Weighted clusters for the spin-1/2 Heisenberg model in a field on a four-coordinated trigonal net, J = (1, 1, 1), h = 1.5

Spins 1/2 sit on an infinite four-coordinated trigonal net. Its 3D cell has twelve sites (A1 to A12), and A10(−1,0,0) is A10 shifted by (−1,0,0) cells. Each cell's 24 bonds form three symmetry classes:
class 1, J₁ = 1: A1–A7, A2–A8, A3–A11, A4–A9, A5–A10(−1,0,0), A6–A12 (making dimers)
class 2, J₂ = 1: A1–A3, A2–A5(1,0,−1), A4–A6(0,−1,0), A7–A11(0,1,0), A8–A10, A9–A12(1,−1,0) (making dimers)
class 3, J₃ = 1: A1–A2, A1–A6(0,0,−1), A2–A4(0,0,−1), A3–A4, A3–A5, A5–A6, A7–A8(−1,0,0), A7–A12, A8–A9(0,1,−1), A9–A11(0,0,1), A10–A11, A10–A12(1,−1,0) (making hexagons)
H = Σ J Sᵢ·Sⱼ − h Σ Sᶻᵢ counts each bond once, with h = 1.5 and ħ = 1. Bound the ground-state energy per site, e.

Bounds are rounded outwards (lower ones down, upper ones up). Unless stated otherwise, gaps and percentages come from the printed numbers.

Let c₁, c₂, c₃ be the means of ⟨S·S⟩ over each class and m that of ⟨Sᶻ⟩ over the sites. Then e = 0.5 c₁ + 0.5 c₂ + c₃ − 1.5 m. Let each bond take the field 0.375 |J| from each end. One bond splits by its total Sᶻ, with levels −0.75, 0.25, −0.125, 0.625. Term by term, e ≥ −2 × 0.75 = −1.5000.

Any state bounds e from above. These repeat a unit along the given cell vectors, perhaps with commuting or disjoint gates on top, so that interval arithmetic can evaluate them on the infinite lattice.
optimized unit | repeated by | e ≤
twelve unentangled spins | (1,0,0) (0,1,0) (0,0,1) | −0.6406
twelve spins with 24 commuting gates exp(−iθSᶻSᶻ), one a bond, in local axes | (1,0,0) (0,1,0) (0,0,1) | −0.7433
one 12-site cluster | (1,0,0) (0,1,0) (0,0,1) | −0.7087
one 12-site cluster joined by three 4-site gates | (1,0,0) (0,1,0) (0,0,1) | −0.7516

For Anderson's cluster bound, spread one cell's total couplings, 6 for c₁, 6 for c₂, 12 for c₃ and −18 for m, over the matching terms in a cluster, to make an operator W. Averaged over its symmetry copies, ⟨W⟩ = 12e in the ground state, so e ≥ λ/12 for its lowest eigenvalue λ. The weights can be tuned, and other terms added with weights that cancel over equivalent places, since neither changes that average. These are six of 50 clusters tried with tuned weights, each the best trade-off of bound and simplicity in its size range, except V, picked as a weaker contrast:
I, A1 with its four neighbours and one further site: A1, A7, A2, A6(0,0,−1), A3, A8
II, a class-2 bond with its six neighbours: A1, A3, A7, A11, A2, A5, A4, A6(0,0,−1)
III, a class-3 bond with its six neighbours and two further sites: A1, A2, A8, A4(0,0,−1), A6(0,0,−1), A3, A7, A5(1,0,−1), A9(0,1,−1), A11(0,1,0)
IV, a class-2 bond with its six neighbours and four further sites: A1, A3, A7, A11, A2, A5, A4, A6(0,0,−1), A8, A10(−1,0,0), A10, A8(−1,0,0)
V, a hexagon with six of its twelve neighbours: A1, A2, A8, A10, A11, A3, A4(0,0,−1), A9(0,0,−1), A4, A9(0,1,−1), A7, A5(1,0,0)
VI, a class-2 bond with its six neighbours and six further sites: A1, A3, A7, A11, A2, A5, A4, A6(0,0,−1), A8, A10(−1,0,0), A10, A8(−1,0,0), A6, A4(0,0,−1)

The table has certified lower bounds on e, with the number of free weights in brackets. The gap is from a row's best bound to the best trial state's energy, relative to that energy's magnitude, 0.7516.
cluster | sites | bonds by class | equal weights | tuned weights | added pair terms | added three-site terms | gap | seconds
I | 6 | 2+1+2 | −1.1201 | −0.8573 (7) | −0.8486 (13) | −0.8470 (17) | 13% | 0.2
II | 8 | 2+1+4 | −1.0500 | −0.8394 (4) | −0.8394 (6) | none free | 12% | 0.4
III | 10 | 2+3+5 | −1.0155 | −0.8311 (16) | −0.8088 (58) | −0.8038 (166) | 6.9% | 24
IV | 12 | 4+3+6 | −0.9603 | −0.8266 (9) | −0.8106 (27) | −0.8075 (75) | 7.4% | 17
V | 12 | 5+2+6 | −0.9889 | −0.8641 (9) | −0.8542 (31) | −0.8512 (79) | 13% | 10
VI | 14 | 4+3+8 | −0.9490 | −0.8210 (11) | −0.8018 (43) | not run | 6.7% | 33
On VI, tuned weights close 65% of the gap from −0.9490 and added pair terms 9.7%. The 10 sites of III beat the 12 of V by 0.0474.

Number the sites of IV from 1 to 12. Each row's terms share its weight evenly.
for | terms | equal weight | mean in a ground state of that W | tuned weight
c₁ | 1–3, 2–4 | 3 | −0.261 | 5.3
c₁ | 5–9, 6–10 | 3 | −0.127 | 0.7
c₂ | 1–2 | 2 | −0.204 | 5.8
c₂ | 9–11, 10–12 | 4 | −0.567 | 0.2
c₃ | 1–5, 2–6 | 4 | −0.452 | 5.9
c₃ | 1–8, 2–7 | 4 | −0.360 | 5.4
c₃ | 3–12, 4–11 | 4 | −0.359 | 0.7
m | 1, 2 | −3 | −0.108 | −11.6
m | 3, 4 | −3 | 0.319 | −1.9
m | 5, 6 | −3 | 0.278 | −2.2
m | 7, 8 | −3 | 0.383 | −1.7
m | 9, 10 | −3 | 0.177 | −0.3
m | 11, 12 | −3 | −0.050 | −0.3
Equal weights let m be −0.108 on site 1 but 0.383 on the equivalent site 7. Tuning gives these two terms the weights −5.8 and −0.85, and both means become 0.131 in a mixture of the tuned W's lowest states. For total Sᶻ = 0, 1, 2, 3, 4, W's lowest levels are −9.7747, −9.9202, −9.9206, −9.7956, −9.4983, and no other sector goes below the least of them. With these rounded weights, interval Cholesky factorization proves W ≥ −9.9206, so e ≥ −0.8268. The table's −0.8266 comes from a separate certificate, with the weights tuned to seven decimals.

That optimum still tells apart operators that the lattice makes equivalent. Added terms equalize the sets (a), (b) and (c) in turn, each the best of up to four tried, using five of the 18 further free weights.
set | added terms | mean just before its turn | weight
(a) | SˣSˣ + SʸSʸ on 1–9, 2–10 | 0.156 | −0.99
(a) | SˣSˣ + SʸSʸ on 1–12, 2–11 | 0.155 | −1.89
(a) | SˣSˣ + SʸSʸ on 3–8, 4–7 | 0.232 | 2.88
(b) | Sᶻ₁Sᶻ₉, Sᶻ₂Sᶻ₁₀ | 0.023 | −0.3
(b) | Sᶻ₁Sᶻ₁₂, Sᶻ₂Sᶻ₁₁ | 0.022 | −1.01
(b) | Sᶻ₄Sᶻ₇, Sᶻ₃Sᶻ₈ | 0.066 | 1.31
(c) | Sᶻ₁Sᶻ₂ | −0.061 | −1.31
(c) | Sᶻ₉Sᶻ₁₁, Sᶻ₁₀Sᶻ₁₂ | −0.035 | 1.31
The 13 earlier weights are now 5.46, 0.54, 6.26, −0.26, 5.86, 5.96, 0.18, −11.71, −1.7, −2.14, −1.79, −0.39, −0.27. With this rounding, W ≥ −9.7592, so e ≥ −0.8133, a gain of 0.0135. With unrounded weights, the three steps bring 54%, 35% and 11% of the gain. The table's −0.8106 comes from a separate certificate, with all 27 free weights tuned to seven decimals.

The best lower bound is the table's entry for VI with added pair terms, whose certificate isn't printed. So −0.8018 ≤ e ≤ −0.7516, which is 0.1110 to 0.1612 below the unentangled state's −0.6406. Diagonalizing 12 sites with periods (1,0,0) (0,1,0) (0,0,1) gives an uncertified −0.7873.
uncertified mean | optimum of cluster VI | best trial state | difference × coefficient in e
c₁ | −0.2984 | −0.2733 | 0.0126
c₂ | −0.3069 | −0.2515 | 0.0277
c₃ | −0.3004 | −0.2726 | 0.0278
m | 0.1325 | 0.1444 | −0.0179
The last column adds up to 0.0502, which is cluster VI's gap.

Retuning cluster IV, without added terms, at other values of h gives these bounds, beside its uncertified means:
h | e ≥ | c₁ | c₂ | c₃ | m
0 | −0.7378 | −0.35 | −0.38 | −0.37 | 0.00
0.5 | −0.7451 | −0.34 | −0.37 | −0.37 | 0.03
1 | −0.7748 | −0.33 | −0.35 | −0.35 | 0.08
2 | −0.9051 | −0.26 | −0.27 | −0.29 | 0.18
2.5 | −1.0085 | −0.20 | −0.20 | −0.21 | 0.24
3.5 | −1.2999 | −0.04 | −0.05 | −0.05 | 0.34
Used as a trial state at another h, the original ground state has energy e + (−m)(h − 1.5), which can't be below that row's bound. Since e ≤ −0.7516, h = 2.5 gives m ≤ (−1.0085 + 0.7516)/(−1) ≤ 0.257 and h = 0 gives m ≥ (−0.7378 + 0.7516)/1.5 ≥ 0.009.